Anticommutation bounds for the Kitaev model in a field on a 14-site fragment of the honeycomb lattice

With Pauli matrices X, Y, Z on 14 sites, H is the sum of
2XᵢXⱼ on i–j = 5–6, 7–9, 8–10, 12–13
YᵢYⱼ on i–j = 1–2, 4–7, 5–8, 9–12, 10–13, 11–14
ZᵢZⱼ on i–j = 1–4, 2–5, 3–6, 7–8, 10–11
−2Zᵢ on every site
Bound its lowest eigenvalue E₀.

Bounds, including those on the stars' eigenvalues, are rounded outwards (lower ones down, upper ones up). Percentages come from the printed bounds.

The 29 terms alone give E₀ ≥ −18×2 − 11×1 = −47. If strings P anticommute in pairs, (Σ cP)² = Σ c². Split H into such groups, and add up their minima:
  2X₅X₆ + Y₅Y₈ − 2Z₅ ≥ −3
  2X₇X₉ + Y₄Y₇ − 2Z₇ ≥ −3
  2X₈X₁₀ + Y₁₀Y₁₃ − 2Z₁₀ ≥ −3
  2X₁₂X₁₃ + Y₉Y₁₂ − 2Z₁₂ ≥ −3
  Y₁Y₂ − 2Z₁ ≥ −√5
  Y₁₁Y₁₄ − 2Z₁₁ ≥ −√5
  the 13 terms left, one by one, ≥ −21
So E₀ ≥ −4×3 − 2×√5 − 5×1 − 8×2 ≥ −37.473.

Halving some terms between two groups does better:
  X₅X₆ + 0.5Y₅Y₈ − 2Z₅ ≥ −√5.25
  X₅X₆ − 2Z₆ ≥ −√5
  X₇X₉ + 0.5Y₄Y₇ − 2Z₇ ≥ −√5.25
  X₇X₉ + 0.5Y₉Y₁₂ − 2Z₉ ≥ −√5.25
  X₈X₁₀ + 0.5Y₅Y₈ − 2Z₈ ≥ −√5.25
  X₈X₁₀ + 0.5Y₁₀Y₁₃ − 2Z₁₀ ≥ −√5.25
  X₁₂X₁₃ + 0.5Y₉Y₁₂ − 2Z₁₂ ≥ −√5.25
  X₁₂X₁₃ + 0.5Y₁₀Y₁₃ − 2Z₁₃ ≥ −√5.25
  0.5Y₁Y₂ − 2Z₁ ≥ −√4.25
  0.5Y₁Y₂ − 2Z₂ ≥ −√4.25
  0.5Y₄Y₇ − 2Z₄ ≥ −√4.25
  0.5Y₁₁Y₁₄ − 2Z₁₁ ≥ −√4.25
  0.5Y₁₁Y₁₄ − 2Z₁₄ ≥ −√4.25
  the 6 terms left, one by one, ≥ −7
So E₀ ≥ −7×√5.25 − √5 − 5×√4.25 − 5×1 − 2 ≥ −35.583.

Or split H into stars, each with the field on a site and half of each of its bonds. Their lowest eigenvalues are at least −2.55 for {1,2,4,11}, −2.5 for {3}, −2.739 for {5,7,8,10}, −2.693 for {6}, −2.292 for {9,12,13} and −2.062 for {14}, so E₀ ≥ −35.287.

From above, take a stabilizer state with Z₁ = Z₂ = Z₃ = Z₄ = Z₇ = Z₈ = Z₉ = Z₁₀ = Z₁₁ = Z₁₂ = Z₁₃ = Z₁₄ = +1 and X₅X₆ = −1. Then Z₁Z₄ = Z₁·Z₄ = +1 (frustrated), Z₇Z₈ = Z₇·Z₈ = +1 (frustrated) and Z₁₀Z₁₁ = Z₁₀·Z₁₁ = +1 (frustrated). The other 13 terms average 0, as each anticommutes with one of these (X₇X₉ with Z₇, X₈X₁₀ with Z₈, X₁₂X₁₃ with Z₁₂, Y₁Y₂ with Z₁, Y₄Y₇ with Z₄, Y₅Y₈ with Z₈, Y₉Y₁₂ with Z₉, Y₁₀Y₁₃ with Z₁₀, …). So E₀ ≤ −13×2 + 3×1 = −23.

A Lanczos vector on 16,384 states certifies E₀ ≤ −26.57975. Relative to that upper bound, the groups are 34% off, the stars 33% and the stabilizer state 13%. A moment bound minimizes ⟨H⟩ requiring only ⟨O†O⟩ ≥ 0, for O in the span of 1 and:
  the 42 single Paulis (181 moments after symmetry): E₀ ≥ −28.594, 7.6% off
  the 29 terms, knowing only which anticommute (Lovász): E₀ ≥ −35.181, 32% off
  the terms, with their true products (380 moments): E₀ ≥ −26.731, 0.57% off
  + all strings on a site or bond (1868 moments, 3 s): E₀ ≥ −26.5851, 0.020% off
  + products of touching terms (2279 moments, 5 s): E₀ ≥ −26.5814, 0.0062% off

Uncertified means of each type of term:
term | Lovász | last relaxation | a ground state
XX | −0.370 | −0.554 | −0.554
YY | −0.202 | −0.286 | −0.285
ZZ | −0.937 | 0.690 | 0.691
Z | 0.940 | 0.853 | 0.853